Slowest relaxation of a stirred mixture of 4 species

N particles react by
2A ⇌ A + B, k = 3 forward, 3 back
2A ⇌ 2B, k = 2 forward, 2 back
A + C ⇌ B + C, k = 2 forward, 2 back
A + C ⇌ B + D, k = 6 forward, 2 back
A + D ⇌ B + C, k = 1 forward, 3 back
B + C ⇌ B + D, k = 9 forward, 3 back
2C ⇌ 2D, k = 18 forward, 2 back
at rates k·nn′/N, or k·n(n − 1)/N for like reactants. Bound the master equation's least nonzero decay rate Δ, over all compositions, as N → ∞.

All bounds are rounded outwards (lower ones down, upper ones up). The percentage width comes from the printed bounds.

Write dp/dt = −Hp/N. Detailed balance holds at A:B:C:D = 1:1:1:3, so H is similar to a sum of positive terms hᵢⱼ, one for each pair of particles. It conserves n(C) + n(D). Two particles: H = [[10,−3,−4], [−6,3,0], [−4,0,4]] on AA,AB,BB; H = [[8,0,−2,−2], [0,1,−3,0], [−2,−1,14,−3], [−6,0,−9,5]] on AC,AD,BC,BD; H = [[36,−4], [−36,4]] on CC,DD; and H = 0 on any other pair. So a pair term has norm 40.

Upper bounds. The fractions obey a′ = −7a² + 3ab − 8ac − ad + 4b² + 5bc + 2bd, b′ = 7a² − 3ab + 8ac + ad − 4b² − 5bc − 2bd, c′ = −6ac + ad − 12bc + 5bd − 36c² + 4d², d′ = 6ac − ad + 12bc − 5bd + 36c² − 4d². Near an equilibrium, linear observables are eigenfunctions up to an error of order 1/√N, so each nonzero eigenvalue x of the linearized dynamics is at least Δ. Among the species present, its matrix is minus the Jacobian. For absent species it is instead minus the rate matrix of one such particle in that background, which counts as lost when a reaction leaves two of them. A search for equilibria with low x gave these examples. By composition A:B:C:D,
1:1:0:0 has [[11,−11,0,0], [−11,11,0,0], [0,0,18,−6], [0,0,−18,6]]/2, x²(x − 11)(x − 12) = 0, so Δ ≤ 11.
0:0:1:3 has [[11,−11,0,0], [−11,11,0,0], [0,0,72,−24], [0,0,−72,24]]/4, x²(2x − 11)(x − 24) = 0, so Δ ≤ 11/2.
1:1:6:18 has [[77,−77,3,−1], [−77,77,−3,1], [18,−18,450,−150], [−18,18,−450,150]]/26, x²(169x² − 4901x + 23064) = 0, so Δ ≤ 5.911.
1:1:1:3 has [[22,−22,3,−1], [−22,22,−3,1], [3,−3,90,−30], [−3,3,−90,30]]/6, x²(3x² − 82x + 438) = 0, so Δ ≤ (41 − √367)/3 ≤ 7.281.
1:1:2:6 has [[33,−33,3,−1], [−33,33,−3,1], [6,−6,162,−54], [−6,6,−162,54]]/10, x²(25x² − 705x + 3552) = 0, so Δ ≤ 6.569.

Lower bounds. H² sums products of pair terms that coincide (≥ 0), share one particle (T) or are disjoint (R ≥ 0). If T + tR ≥ κH for n particles and some fixed t, averaging over the n-subsets of N particles gives T + tR(n − 3)/(N − 3) ≥ κH(N − 2)/(n − 2). For large N the left side is at most H², so Δ ≥ κ/(n − 2). For n = 3, κ is the least generalized eigenvalue away from the zero mode. On the classes of connected states on which H acts:
AAA,AAB,ABB,BBB: H = [[30,−6,−4,0], [−18,16,−6,−12], [−12,−6,10,0], [0,−4,0,12]], T = [[654,−174,−68,72], [−522,260,−30,−168], [−204,−30,98,0], [72,−56,0,96]], 7κ³ − 274κ² + 3019κ − 9984 = 0, κ = 6.543
AAC,AAD,ABC,ABD,BBC,BBD: H = [[26,0,−5,−2,−4,0], [0,12,−3,−3,0,−4], [−10,−2,25,−3,−4,−4], [−12,−6,−9,9,−6,0], [−4,0,−2,−1,32,−6], [0,−4,−6,0,−18,14]], T = [[472,18,−164,−31,−144,44], [54,42,−15,−24,102,−36], [−328,−10,403,−21,−70,−84], [−186,−48,−63,61,−72,54], [−144,34,−35,−12,670,−162], [132,−36,−126,27,−486,184]], κ = 1.551
ACC,ACD,ADD,BCC,BCD,BDD: H = [[52,0,−4,−4,−2,0], [0,9,0,−6,−2,−4], [−36,0,6,0,−3,0], [−4,−1,0,64,−3,−4], [−12,−2,−2,−18,19,−6], [0,−6,0,−36,−9,14]], T = [[1288,6,−68,−376,−98,28], [36,31,0,−168,15,−16], [−612,0,18,198,42,0], [−376,−28,22,2416,−150,−130], [−588,15,28,−900,209,−12], [252,−24,0,−1170,−18,130]], κ = −5.070
CCC,CDD: H = [[108,−4], [−108,4]], T = [[7776,−288], [−7776,288]], κ = 72
CCD,DDD: H = [[36,−12], [−36,12]], T = [[288,−96], [−288,96]], κ = 8
That proves nothing.
For n = 4, t = 1, κ is the least generalized eigenvalue away from the zero mode. On the classes of connected states on which H acts:
AAAA,AAAB,AABB,ABBB,BBBB: H = [[60,−9,−4,0,0], [−36,39,−12,−12,0], [−24,−18,26,−9,−24], [0,−12,−6,21,0], [0,0,−4,0,24]], T + R = [[3216,−702,−180,144,96], [−2808,1722,−432,−444,288], [−1080,−648,864,−162,−864], [576,−444,−108,462,0], [96,72,−144,0,480]], κ = 16.49
the 8 states connected to AAAC: κ = 11.43
the 9 states connected to AACC: κ = 4.903
the 8 states connected to ACCC: κ = −3.594
CCCC,CCDD,DDDD: H = [[216,−4,0], [−216,40,−24], [0,−36,24]], T + R = [[38880,−864,96], [−46656,1728,−576], [7776,−864,480]], κ² − 200κ + 3456 = 0, κ = 100 − 4√409
CCCD,CDDD: H = [[108,−12], [−108,12]], T + R = [[8640,−960], [−8640,960]], κ = 80
That proves nothing.

Lower bounds on Δ as n grows. Knabe's version uses only the n-particle gap ε and the pair term's norm, and the other columns are κ/(n − 2):
n | largest matrix | gap ε of H ≥ | Knabe (ε − 40)/(n − 2) | t = 0 | t = 1 | t = 100 | seconds
3 | 6 | 3.614 | none | fails (≈ −5.1) | fails (≈ −5.1) | fails (≈ −5.1) | 0.03
4 | 9 | 6.267 | none | fails (≈ −2.1) | fails (≈ −1.8) | 2.02 | 0.04
5 | 12 | 8.924 | none | fails (≈ −0.59) | fails (≈ −0.092) | 2.26 | 0.05
7 | 20 | 13.98 | none | 0.779 | 1.23 | 2.35 | 0.09
10 | 36 | 21.31 | none | 1.49 | 1.76 | 2.38 | 0.2
15 | 72 | 33.45 | none | 1.89 | 2.03 | 2.40 | 0.3
25 | 182 | 57.69 | 0.769 | 2.14 | 2.21 | 2.41 | 2

So 2.41 ≤ Δ ≤ 11/2, a width of 56% of the upper bound. A worst state (uncertified) at n = 25, t = 100 has mean composition 4:<1:24:72%, against 0:0:25:75% for the best equilibrium above.